The vertical singlet–triplet gap of H₂CGe, by partitioning

H₂CGe is planar (yz), with C–Ge in that order along the twofold axis z. It has C–H = 1.10 Å, C–Ge = 1.80 Å and ∠HCGe = 123°. Ĥ is the Coulomb Hamiltonian of 8 electrons (32 more are frozen) in 9 orbitals: 10a₁² 4b₂² 11a₁² 4b₁² of Hartree–Fock (RHF) in cc-pVDZ, and the 5 virtual combinations closest to the STO-3G space. Its rounded integrals define a finite-basis problem, not the continuum one. Energies are in mEh, with totals counted from E(RHF) = −2114.296 Eh. The Fock levels are 10a₁ −607 (51% on Ge), 4b₂ −558 (51% on C), 11a₁ −371 (72% on Ge), 4b₁ −298 (56% on C), 5b₂ 105 (96% on Ge), 5b₁ 194 (56% on Ge), 12a₁ 485 (51% on Ge), 13a₁ 665 (47% on C) and 6b₂ 674 (50% on H). Percentages are uncertified weights of orbitals on sets of like atoms and, below, of vectors in excitations i → a of the RHF determinant (only the largest are listed). The active orbitals are then relaxed to minimize the mean energy of the two states below (CASSCF), and keep their names.

Bound G = E(triplet) − E(singlet) between the lowest states of each spin in these orbitals (labels in C₂v), from growing sets of perturbatively selected configurations. Bounds are rounded outwards. Widths are taken from the printed bounds; other table entries, intermediate steps and diagnostics use unrounded values.

As an exception, the bounds on G come from the printed bounds on the two energies. The Ritz bound U is rounded up.

Each set starts from the heaviest configuration in its spin's lowest state, as found by an untimed diagonalization. The kept configurations give a Ritz bound U, with residual r. Replacing Ĥ's block among the others by anything smaller gives a lower bound, as a small Schur complement. Two choices are a flat floor q, and a scaled diagonal U + κ(D − U), with D each configuration's mean energy. The best q and κ are found from that whole block, and proved by Cholesky factorizations. For small r, the scaled bound is usually about U − e₂/κ, where e₂ = Σr²/(D − U) is the second-order correction.

The singlet (1408 ¹A₁ states) starts from RHF's occupations. Its largest second-order terms are 29.0 (4b₁² → 5b₁²), 15.5 (11a₁ 4b₁ → 5b₁ 12a₁) and 7.68 (4b₂² → 6b₂²). With a residual norm of 331.47 and q = 175, the flat bound is 88.70 − √(86.30² + 331.47²) ≈ −253.9.
kept | ms | U | ‖r‖ | q | flat bound | e₂ | κ | scaled bound | state that limits κ
1 | 1400 | 2.5 | 331 | 175 | −253.9 | 115 | 0.39 | −182.8 | 40% 4b₁ → 5b₁
7 | 1300 | −38.1 | 258 | 179 | −212.9 | 47.8 | 0.44 | −132.7 | 32% 4b₁ → 5b₁
25 | 1300 | −66.6 | 170 | 197 | −159.8 | 17.8 | 0.51 | −101.6 | 65% 4b₁² → 5b₂²
91 | 1200 | −82.0 | 85.4 | 574 | −95.2 | 3.44 | 0.63 | −88.1 | 31% 4b₂² 4b₁ → 5b₂² 5b₁
257 | 1500 | −84.6 | 44.8 | 582 | −88.1 | 0.834 | 0.70 | −85.9 | 12% 4b₂² 11a₁ 4b₁² → 5b₂² 5b₁² 12a₁
635 | 2800 | −85.34 | 16.7 | 1047 | −85.62 | 0.0972 | 0.73 | −85.49 | 33% 10a₁ 4b₂² 4b₁ → 5b₂² 5b₁ 12a₁
With 257 kept, the scaled bound is 0.46 under the uncertified −85.441, and the flat one 2.7. Plain U − e₂ is no bound: with 25 kept it gives −84.4, above that −85.441.

The triplet (1892 ³A₂ states) starts from 4b₁ → 5b₂. Its largest second-order terms are 31.7 (4b₁² → 5b₂ 5b₁), 15.6 (11a₁ 4b₁ → 5b₂ 12a₁) and 8.46 (11a₁ 4b₁² → 5b₂ 5b₁ 12a₁). With a residual norm of 314.58 and q = 197, the flat bound is 129.24 − √(67.76² + 314.58²) ≈ −192.6.
kept | ms | U | ‖r‖ | q | flat bound | e₂ | κ | scaled bound | state that limits κ
1 | 3600 | 61.5 | 315 | 197 | −192.6 | 123 | 0.42 | −112.2 | 73% 4b₁² → 5b₂ 5b₁
8 | 3900 | 24.5 | 262 | 266 | −146.1 | 53.1 | 0.48 | −71.9 | 50% 4b₂ 4b₁ → 5b₂²
32 | 4100 | 2.2 | 187 | 285 | −92.3 | 26.8 | 0.49 | −49.1 | 49% 4b₂ 4b₁ → 5b₂²
113 | 3600 | −17.8 | 102 | 303 | −53.8 | 5.68 | 0.62 | −27.4 | 57% 4b₂ → 5b₁
332 | 3800 | −22.6 | 50.4 | 525 | −27.9 | 1.10 | 0.67 | −24.4 | 18% 11a₁² → 5b₁ 6b₂
852 | 5900 | −23.63 | 16.6 | 540 | −24.18 | 0.108 | 0.71 | −23.80 | 37% 4b₂ 4b₁ → 5b₁²
With 332 kept, the scaled bound is 0.66 under the uncertified −23.744, and the flat one 4.2. Plain U − e₂ is no bound: with 113 kept it gives −23.48, above that −23.744. Ignoring the signs outside the kept 332, as Gershgorin's discs do, would cut κ from 0.67 to −0.14.

Factorizations show that no other symmetry of either spin in this space falls below its bound. Row by row, with the better lower bound, G lies in [−114.7, 244.3], [−33.8, 157.2], [17.5, 103.8], [54.6, 70.3], [60.2, 63.3] and [61.54, 61.86]. The last is [1.6745, 1.6833] eV, with a width of 0.52% of the uncertified |G| = 61.70 mEh. In this space the singlet is lower, as row 3 is the first to show.

Varying C–H, with new orbitals and about 45% kept:
C–H | singlet | energy | triplet | energy | G
1.10 Å | ¹A₁, 91% RHF's occupations | [−85.49, −85.34] | ³A₂, 89% 4b₁ → 5b₂ | [−23.80, −23.63] | [61.54, 61.86]
1.30 Å | ¹A₁, 89% RHF's occupations | [−55.20, −54.90] | ³A₂, 88% 4b₁ → 5b₂ | [5.12, 5.54] | [60.02, 60.74]
1.50 Å | ¹A₁, 86% RHF's occupations | [2.72, 3.32] | ³A₂, 85% 4b₁ → 5b₂ | [60.41, 61.22] | [57.09, 58.50]
1.80 Å | ¹A₁, 78% RHF's occupations | [84.7, 86.2] | ³A₂, 77% 4b₁ → 5b₂ | [134.8, 137.5] | [48.6, 52.8]

So G falls at each step from 1.10 Å to 1.80 Å.